Temple's bound by hand for the lowest S level of charges −1, −1, +4 with masses 3, 1, ∞

Particles 1, 2 and 3 have charges −1, −1, +4 and masses 3, 1, ∞, and move in continuous space. With ħ = 1,
H = p₁²/6 + p₂²/2 − 4/r₁ − 4/r₂ + 1/r₁₂,
where r₁ and r₂ are measured from particle 3.
The S sector has L = 0 and even parity. Its continuum starts at E∞ = −24, the 1s energy of the pair (1, 3). Enclose its lowest level E₁ with a single exponential, relative to the binding energy B = E∞ − E₁.

Bounds are rounded outwards (lower ones down, upper ones up). Gaps and the final percentages come from the printed numbers.

The next level. Removing the positive term 1/r₁₂ lowers the first levels to −32 (1s1s), −26 (1s2s) and −224/9 (1s3s). On 1s1s and 1s2s, r₁₂ has the matrix D ≈ [0.4004, −0.1347; −0.1347, 1.507], and by Cauchy–Schwarz 1/r₁₂ is at least the operator that is D⁻¹ on them and 0 elsewhere (Bazley's projection). Adding D⁻¹ to their energies gives [−29.425, 0.230; 0.230, −25.316], with eigenvalues −29.438 and −25.303. 1s3s and the higher states stay put, so, rounding down, E₂ ≥ −25.31. With no level in between, (H − E₁)(H + 25.31) ≥ 0, which is Temple's E₁ ≥ ⟨H⟩ − σ²/(−25.31 − ⟨H⟩) for a state with ⟨H⟩ < −25.31 and variance σ².

An uncorrelated function. Take φ = exp(−12r₁ − 3.4r₂), with θᵢ the angle at particle i:
Hφ/φ = −29.78 − 0.6/r₂ + 1/r₁₂.
Here ⟨1/r₂⟩ = 3.4 and ⟨1/r₁₂⟩ ≈ 3.1051, so ⟨H⟩ ≈ −29.7800 − 2.0400 + 3.1051 = −28.7149, which rounds up to −28.714. Also ⟨1/r₁₂²⟩ ≈ 17.492, ⟨1/r₂²⟩ = 23.12 and ⟨1/(r₂r₁₂)⟩ ≈ 16.027. The covariances of 1/r₂ and 1/r₁₂ are
[11.56, 5.470; 5.470, 7.850].
Weighted by the coefficients in Hφ/φ, the diagonal gives 4.16 + 7.85 and the cross terms −6.56, so σ² ≈ 5.45. Subtracting 5.45/3.404 gives −30.32 ≤ E₁ ≤ −28.714.

A correlated function. Take φ = exp(−12r₁ − 3.8r₂ + 0.45r₁₂):
Hφ/φ = −31.355 − 0.2/r₂ + 0.4/r₁₂ + 1.8 cos θ₁ + 1.71 cos θ₂.
Here ⟨1/r₂⟩ ≈ 3.3884, ⟨1/r₁₂⟩ ≈ 3.0257, ⟨cos θ₁⟩ ≈ 0.28964 and ⟨cos θ₂⟩ ≈ 0.91465, so ⟨H⟩ ≈ −31.35500 − 0.67768 + 1.21028 + 0.52135 + 1.56405 = −28.737. The covariances of 1/r₂, 1/r₁₂, cos θ₁ and cos θ₂ are
[11.8, 5.32, 0.444, −0.340; 5.32, 7.26, −0.0789, −0.249; 0.444, −0.0789, 0.308, −0.0208; −0.340, −0.249, −0.0208, 0.0371].
Weighted by the coefficients in Hφ/φ, the diagonal gives 0.472 + 1.162 + 0.998 + 0.108 and the cross terms −1.521, so σ² ≈ 1.22. Subtracting 1.22/3.427 gives −29.093 ≤ E₁ ≤ −28.737.

For scale, a separate calculation with 91 Hylleraas terms gives −28.76659 ≤ E₁ ≤ −28.76647, whose upper end gives B ≈ 4.77. These are several choices of exp(−αr₁ − βr₂ + γr₁₂), some tuned on a coarse grid:
choice | α, β, γ | E₁ ≤ | σ² | E₁ ≥ | gap/B
hydrogenic | 12, 4, 0 | −28.437 | 10.06 | −31.66 | 0.68
tuned for ⟨H⟩ at γ = 0 | 12, 3.2, 0 | −28.733 | 5.63 | −30.38 | 0.35
tuned for Temple at γ = 0 | 12, 3.4, 0 | −28.714 | 5.45 | −30.32 | 0.34
tuned for ⟨H⟩ | 12, 3.4, 0.25 | −28.754 | 2.513 | −29.484 | 0.15
tuned for Temple | 12, 3.8, 0.45 | −28.737 | 1.22 | −29.093 | 0.075
exact cusps | 12, 4, 0.75 | −28.702 | 2.701 | −29.499 | 0.17

One more term, ψ = (1 + t f) exp(−12r₁ − 3.8r₂ + 0.45r₁₂), with t chosen for the lower bound:
f | t | E₁ ≤ | σ² | E₁ ≥ | gap/B
r₁₂² | −0.15 | −28.707 | 1.09 | −29.028 | 0.067
r₁r₂ cos θ₃ | 0.5 | −28.7476 | 0.742 | −28.964 | 0.045
r₂² | 0.29 | −28.7458 | 1.106 | −29.068 | 0.068
The table leaves out f = r₁₂, (r₁ − r₂)², r₁r₂, r₁, r₂ and (r₁₂ − r₂), each of which removes under 3% of the lower bound's error. For f = r₁r₂ cos θ₃, in Lehmann's form, E₁ ≥ −25.31 + ‖(H + 25.31)ψ‖²/⟨ψ|H + 25.31|ψ⟩ ≈ −25.31 − (12.962 − 1.6692t + 1.6178t²)/(3.4270 + 0.030465t − 0.048166t²), which at t = 0.5 is at least −28.964.

Measured from −28.76647, that function's upper bound is 0.40% of B higher and its lower bound 4.1% lower, against 68% without repulsion. Bazley's small matrix itself gives E₁ ≥ −29.44, which is 14% lower.